Is there a gap in a chain of 4 species with biased exchange?

Each site of an infinite chain has the states |0⟩, |1⟩, |2⟩, |3⟩, and H = Σhᵢ, where hᵢ acts on 2 consecutive sites as P₁ + P₂ + P₃ + P₄ + P₅, with orthogonal projectors on
P₁: |01⟩ − 2|10⟩
P₂: |02⟩ − 4|20⟩
P₃: |03⟩ − 4|30⟩
P₄: 2|12⟩ − 3|21⟩
P₅: |13⟩ − 3|31⟩
Bound Δ, the infimum of the positive spectrum over all finite defects and domain walls between zero-energy states.

All bounds are rounded outwards (lower ones down, upper ones up). The factor after “at least” comes from the printed bounds, and is rounded down.

The moves conserve the counts N(1), N(2) and N(3). Up to period 3, the repeating patterns on which no term acts are 0, 1, 2, 3, 23, 223 and 233.

Upper bounds. H maps a finite defect in such patterns only to other shapes and positions of it, and any positive level among these is at least Δ (z is the Bloch phase per step, tried at ±1). A search of hundreds of defects for low levels gave these examples:
- …000 2 000… only hops, in steps of 1. On it 17H = 17 − 4z − 4z⁻¹. At z = 1 this is 9/17.
- …000 1 000… only hops, in steps of 1. On it 5H = 5 − 2z − 2z⁻¹. At z = 1 this is 1/5.
- …111 2 111… only hops, in steps of 1. On it 13H = 13 − 6z − 6z⁻¹. At z = 1 this is 1/13.

On 3 sites, h₁+h₂ splits the strings on which it acts into connected classes. Those with the lowest nonzero levels are:
001 010 100 (and 1 more with this spectrum): [[1,−2,0], [−2,5,−2], [0,−2,4]]/5, eigenvalues 0, 3/5, 7/5
012 021 102 120 201 210: [[561,−510,−442,0,0,0], [−510,830,0,0,−260,0], [−442,0,949,−260,0,0], [0,0,−260,1380,0,−510], [0,−260,0,0,1261,−442], [0,0,0,−510,−442,1649]]/1105, characteristic polynomial x(x − 2)(221x² − 442x + 201)², eigenvalues 0, 0.699 (×2), 1.30 (×2), 2
112 121 211 (and 1 more with this spectrum): [[4,−6,0], [−6,13,−6], [0,−6,9]]/13, eigenvalues 0, 7/13, 19/13
113 131 311 (and 1 more with this spectrum): [[1,−3,0], [−3,10,−3], [0,−3,9]]/10, eigenvalues 0, 7/10, 13/10
123 213 231: [[40,−60,0], [−60,103,−39], [0,−39,117]]/130, characteristic polynomial x(130x² − 260x + 121), eigenvalues 0, 0.737, 1.26
132 312 321: [[13,−39,0], [−39,157,−60], [0,−60,90]]/130, characteristic polynomial x(65x² − 130x + 47), eigenvalues 0, (65 − 3√130)/65, (65 + 3√130)/65

Lower bounds. Let εₘ be the least nonzero level of m consecutive terms with open ends. Terms more than 1 apart commute, so their products are ≥ 0, and ‖h‖ ≤ 1. Squaring the block and adding its translates, as Knabe did, then gives Δ ≥ (mεₘ − 1)/(m − 1), which no length below makes positive. Gosset and Mozgunov's weights j(m + 1 − j) on the terms give (35/32)(ε₅ − 1/7) at m = 5. A semidefinite program also finds a γ for which H² − γH splits into positive m-term pieces and positive distant products, so Δ ≥ γ.
m | largest matrix | εₘ ≥ | in the class of | Gosset–Mozgunov | unknowns in the program | γ | seconds
2 | 6 | 0.4737 | 132 | none | 5 | 0.0769230 | 0.06
3 | 12 | 0.3000 | 1322 | none | – | not run | 0.04
4 | 30 | 0.2218 | 13222 | 0.0259 | – | not run | 0.09
5 | 90 | 0.1793 | 132222 | 0.0398 | – | not run | 0.3

A short certificate, checked exactly, is M = {h₁,h₂} + ΣᵢΣ_P aᵢ(P) Pᵢ ≥ 0, where h = ΣP:
projector | a₁, a₂ | 1 − Σa
P₁, P₂, P₃ | 1/2, 11/26 | 1/13
P₄ | 6/13, 6/13 | 1/13
P₅ | 2/3, 10/39 | 1/13
The anticommutators have total weight 1 at distance 1, as in H², and farther terms commute and have products ≥ 0. So the translates of M add up to at most H² − (1/13)H, and Δ ≥ 1/13. On each class of connected states on which a term acts, M is
001 010 100 (and 1 more with this spectrum): [[55,−162,104], [−162,493,−338], [104,−338,260]]/650, characteristic polynomial x(32500x² − 40400x + 1407), eigenvalues 0, 0.0359, 1.21
002 020 200 (and 5 more with this spectrum): [[187,−852,416], [−852,4045,−2548], [416,−2548,3536]]/7514, eigenvalues 0, 0.171, 0.863
012 021 102 120 201 210: eigenvalues 0, 0.110, 0.124, 0.992, 1.01, …
013 031 103 130 301 310: eigenvalues 0, 0.0856, 0.161, 0.820, 0.890, …
112 121 211 (and 1 more with this spectrum): [[24,−60,36], [−60,150,−90], [36,−90,54]]/169, eigenvalues 0 (×2), 228/169
113 131 311 (and 1 more with this spectrum): [[100,−417,351], [−417,1862,−1833], [351,−1833,2340]]/3900, eigenvalues 0, 0.0714, 1.03
123 213 231: [[720,−1314,702], [−1314,2452,−1443], [702,−1443,1170]]/5070, eigenvalues 0, 0.0572, 0.799
132 312 321: [[169,−741,351], [−741,3285,−1593], [351,−1593,810]]/2535, characteristic polynomial x(12675x² − 21320x + 282), eigenvalues 0, 0.0133, 1.67

The certificate meets the last defect's level, so Δ = 1/13 exactly. The level ε₅ exceeds Δ by a factor of at least 2.3.